Extended Bose–Hubbard model on the nbo net at filling 1/2

Each site of the infinite nbo net (the face and edge centres of a cubic lattice, with square-planar bonds) holds any number of bosons, n = b†b. A site has 4 neighbours.
H = −Σ_⟨ij⟩ K_ij + 3 Σ_⟨ij⟩ n_i n_j + Σ u_i, with K_ij = b_i†b_j + h.c. and u = 8n(n − 1).
Bound e, the lowest energy per site at mean density ⟨n⟩ = 1/2.

Bounds and percentage ranges are rounded outwards (lower ends down, upper ends up). Gaps and other percentages come from the printed numbers.

Anderson's bound writes H as a sum of overlapping cluster Hamiltonians h, each at least its lowest level. Single bonds need no chemical potential here. Each h conserves N = Σ n, so small N can be diagonalized (levels at or near the minimum are rounded down, to certified floors). For the tail of large N, h is bounded by a sum of one-site floors, since ±K_ij ≤ n_i + n_j, and n_i n_j ≥ 0.
A bond has h = −K₁₂ + 3n₁n₂ + ¼(u₁ + u₂). On |1, 1⟩, |2, 0⟩ (symmetrized) it is [3, −2; −2, 4]. For N = 0…2 the lowest levels are 0, −1.0001, 1.438. For whole n the floor is 2n² − 3n ≥ 3n − 4 on each end, so h ≥ 3N − 8, which is at least 1 from N = 3 on. So e ≥ 2 × (−1.0001) ≥ −2.001.

For the star of bonds around a site, let h be 0.51u − 2.2n at the centre, plus the mean of 0.49u − 2.24n − 2K + 6n n_centre over its 4 neighbours. For N = 0…9 the lowest levels are 0, −2.673, −2.677, −2.638, −2.6793, −1.714, −0.288, 1.313, 3.011, 6.058. For whole n the floor is 4.08n² − 8.28n ≥ 3n − 7.2 on the centre and 0.98n² − 2.04n ≥ 3n − 6.3 on each of 4 tips, so h ≥ 3N − 32.4, which is at least −2.4 from N = 10 on. The stars add up to H with u replaced by u − 4.44n, so e ≥ 2.22 − 2.6793 ≥ −0.460.

Trial states bound e from above. The best Gutzwiller product of one-site states that was found has n = 0 on 3 of 6 sites, and n = 1 on 3 of 6 sites. On-site energy 0, neighbours' interaction 0 and hopping 0 give, allowing 0.001 for rounding errors, e ≤ 0.001. Products of clusters of 2 sites, holding 1/4 of the bonds, give −0.055. Those of 4 sites, holding 3/8 of the bonds, give −0.083.

In the table, a cluster's bonds first have equal weights within a class, each with its share of its ends. Then each u, n, K_ij and n_i n_j gets its own weight. The chemical potential is optimized for every entry. Sectors up to the listed N are certified one by one, on symmetric states, which hold the lowest level by Perron–Frobenius. A double star is a bond and every bond that touches it. Gaps from the reweighted bounds to −0.083 are relative to T = 0.169, the size of the hopping energy in the cluster product.
clusters | sites | N ≤ | states in the largest sector | e ≥ (equal) | e ≥ (reweighted) | gap | seconds
bonds | 2 | 24 | 13 | −2.001 | −2.001 | 1135% | 0.05
stars | 5 | 9 | 71 | −0.466 | −0.457 | 221% | 0.1
hexagons | 6 | 9 | 185 | −0.827 | −0.827 | 440% | 0.07
double stars | 8 | 17 | 11514 | −0.480 | −0.438 | 210% | 4

Once averaged over the lattice's symmetries, a state has the same ⟨n⟩, ⟨u⟩ and ⟨K⟩ throughout each class, and reweighting exploits that. The optimum of the equally weighted double stars has these uncertified averages:
part | averages | its best share of the class's u or K
α: 2 sites of degree 4 | ⟨n⟩ = 0.50, ⟨u⟩ = 0.169 | 0.68
β: 6 sites of degree 1 | ⟨n⟩ = 0.50, ⟨u⟩ = 0.115 | 0.32
1 bond α–α | ⟨K⟩ = 0.46 | 0.25
6 bonds α–β | ⟨K⟩ = 0.65 | 0.75
After reweighting, ⟨u⟩ = 0.140 on sites and ⟨K⟩ = 0.60 on bonds. Leaving the weights of n, of u or of the bonds unoptimized gives −0.439, −0.445 or −0.479. With all weights free, also making equivalent sites agree on every P(n) up to n = 4 adds nothing visible. At the reweighted optimum (−0.438) the 8-site cluster has N = 4, and P(n) ≈ 0.509, 0.482, 0.009, <0.001, … on a site of degree 4, against 0.500, 0.500, <0.001, … in the cluster product. Thus −0.438 ≤ e ≤ −0.083, and the Gutzwiller bound is too high by 49% to 260% of T.

With the hopping scaled by s, using reweighted stars:
s | e ≥ | Gutzwiller e ≤ | its largest |⟨b⟩|
1/4 | −0.028 | 0.001 | 0
1/2 | −0.112 | 0.001 | 0
3/4 | −0.253 | 0.001 | 0
5/4 | −0.850 | −0.142 | 0.63
3/2 | −1.289 | −0.547 | 0.64
2 | −2.199 | −1.399 | 0.66
As e is concave in s, the true hopping energy at s = 1 is at least (−2.199 + 0.083)/1 = −2.116 and at most (−0.083 + 0.028)/0.75 < −0.073.